Lower bounds from smaller clusters, for charges (+3, +3, −2, −2, −2) of masses (3, 3, 1.5, 1.5, 1) in a plane

Five point charges move in a continuous plane, with H = Σ pᵢ²/2mᵢ + Σᵢ<ⱼ qᵢqⱼ/rᵢⱼ and ħ = 1. Particles 1 to 5 have charges +3, +3, −2, −2, −2 and masses 3, 3, 1.5, 1.5, 1. E is the bottom of the spectrum, at zero total momentum, with identical particles symmetric in space. Labels such as 13 name groups of particles. Bound E by splitting H.

Bounds are rounded outwards (lower ones down, upper ones up). Gaps, and percentages of them, come from the printed numbers.

If H is split into pieces, E is at least the sum of their ground energies. An attraction −g/r with kinetic energy νk²/2, where the momentum k is conjugate to the separation, has the ground energy −2g²/ν. An isolated pair has ν = 1/mᵢ + 1/mⱼ:
attracting pairs | g | ν | energy alone
13, 14, 23, 24 | 6 | 1 | −72
15, 25 | 6 | 4/3 | −54

Drop the repulsions (12, 34, 35, 45) and divide each particle's kinetic energy equally among its attractions. Rounded down, the pairs get ν₁₃ = ν₁₄ = ν₂₃ = ν₂₄ = 4/9; ν₁₅ = ν₂₅ = 11/18, so E ≥ −2[4 × 36/(4/9) + 2 × 36/(11/18)] ≥ −883.64. Better, particle 1 gives 0.5 to 13 and 0.5 to 14; 2 gives 0.5 to 23 and 0.5 to 24; 3 gives 0.5 to 13 and 0.5 to 23; 4 gives 0.5 to 14 and 0.5 to 24; 5 gives 0.5 to 15 and 0.5 to 25. Then ν₁₃ = ν₁₄ = ν₁₅ = ν₂₃ = ν₂₄ = ν₂₅ = 0.5, and E ≥ −2[6 × 36/0.5] = −864.00.

At zero total momentum p₁ can be eliminated, and any combination Σcₙpₙ with cⱼ − cᵢ = 1 (and c₁ = 0) is conjugate to the separation of i and j. A semidefinite program picks
k₁₃ = 0.438p₂ + p₃ + 0.296p₄ + 0.298p₅, ν₁₃ = 0.671
k₁₄ = 0.438p₂ + 0.296p₃ + p₄ + 0.298p₅, ν₁₄ = 0.671
k₁₅ = 0.307p₂ + 0.209p₃ + 0.209p₄ + p₅, ν₁₅ = 0.801
k₂₃ = −0.438p₂ + 0.562p₃ − 0.142p₄ − 0.14p₅, ν₂₃ = 0.671
k₂₄ = −0.438p₂ − 0.142p₃ + 0.562p₄ − 0.14p₅, ν₂₄ = 0.671
k₂₅ = −0.307p₂ − 0.098p₃ − 0.098p₄ + 0.693p₅, ν₂₅ = 0.801
To three decimals, Σνk² is 0.666p₂² + 0.998p₃² + 0.998p₄² + 1.331p₅² + 0.666p₂·p₃ + 0.666p₂·p₄ + 0.666p₂·p₅ + 0.666p₃·p₄ + 0.665p₃·p₅ + 0.665p₄·p₅, and twice the kinetic energy is 0.667p₂² + p₃² + p₄² + 1.333p₅² + 0.667p₂·p₃ + 0.667p₂·p₄ + 0.667p₂·p₅ + 0.667p₃·p₄ + 0.667p₃·p₅ + 0.667p₄·p₅. Unrounded, the latter minus the former is positive semidefinite. So E ≥ −2[4 × 36/0.671 + 2 × 36/0.801] ≥ −608.99.

A triple can also keep part of a repulsion. Each takes a positive part of the kinetic form, which fixes its three ν (rounded here, with their shares of the isolated values; the rest of each is spent in triples that lack that pair). Its energy is at least inf (hφ)/φ for its Hamiltonian h and any φ > 0 (Barta). Here log φ is a polynomial of 255 terms in compactified distances, and Bernstein expansions verify the infimum. With optimized shares:
134 (and likewise 234): potential −1.5/r₁₃ − 1.5/r₁₄ + 2/r₃₄, with ν₁₃ = 0.2031 (20%), ν₁₄ = 0.2031 (20%), ν₃₄ = 0.0450 (3.4%). Its pair 13 alone would have −22.16, and the triple is above −22.564.
135 (and likewise 145, 235, 245): potential −1.38/r₁₃ − 1.77/r₁₅ + 2/r₃₅, with ν₁₃ = 0.1835 (18%), ν₁₅ = 0.2861 (21%), ν₃₅ = 0.0732 (4.4%). Its pair 15 alone would have −21.90, and the triple is above −23.191, by a smaller φ of 107 terms.
123 (and likewise 124): potential −3.12/r₁₃ − 3.12/r₂₃ + 3.465/r₁₂, with ν₁₃ = 0.5068 (51%), ν₂₃ = 0.5068 (51%), ν₁₂ = 0.0349 (5.2%). Its pair 13 alone would have −38.42, and the triple is above −45.932.
125: potential −2.46/r₁₅ − 2.46/r₂₅ + 2.07/r₁₂, with ν₁₅ = 0.5538 (42%), ν₂₅ = 0.5538 (42%), ν₁₂ = 0.0209 (3.1%). Its pair 15 alone would have −21.85, and the triple is above −31.681.
So E ≥ −2 × 22.564 − 4 × 23.191 − 2 × 45.932 − 31.681 ≥ −261.44.

From above, 300 correlated Gaussians give E ≤ −188.96, in ball arithmetic. Relative to that energy:
pieces | E ≥ | gap | seconds
pairs, equal shares | −883.64 | 368% | –
pairs, tuned shares | −864.00 | 357% | –
pairs, mixed momenta | −608.99 | 222% | 0.03
triples | −261.44 | 38% | 220
Thus −261.44 ≤ E ≤ −188.96, from the row for triples. Triples close 83% of the gap that pairs leave.

The rest is uncertified. The triples' own trial energies add up to −255.15, so up to about 8.7% of their gap comes from bounding them, and the rest from the splitting. With the repulsions dropped, the best triples would give about −574. In the Gaussian state the repulsion is 87.7 (12), 43.2 (34) and 75.2 (35, 45), or 49% of the pairs' gap of 420.03. Each triple's mean in that state exceeds its bound. The last column is the loss, relative to |E|, of the best splitting without that triple and its copies.
triple | mean | excess, over all copies | loss without it
134 (×2) | −14.003 | 17.122 | 17%
135 (×4) | −13.865 | 37.304 | 34%
123 (×2) | −39.884 | 12.096 | 44%
125 | −25.733 | 5.948 | 4.3%

The relaxations' optimal ⟨1/r⟩, beside the Gaussian state's:
pairs | coupling | pairs' optimum | triples' optimum | Gaussians
12 | +9 | dropped | 8.6 | 9.74
13, 14, 23, 24 | −6 | 35.8 | 19 | 17.6
15, 25 | −6 | 30.0 | 16 | 13.5
34 | +4 | dropped | 6.8 | 10.8
35, 45 | +4 | dropped | 6.1 | 9.40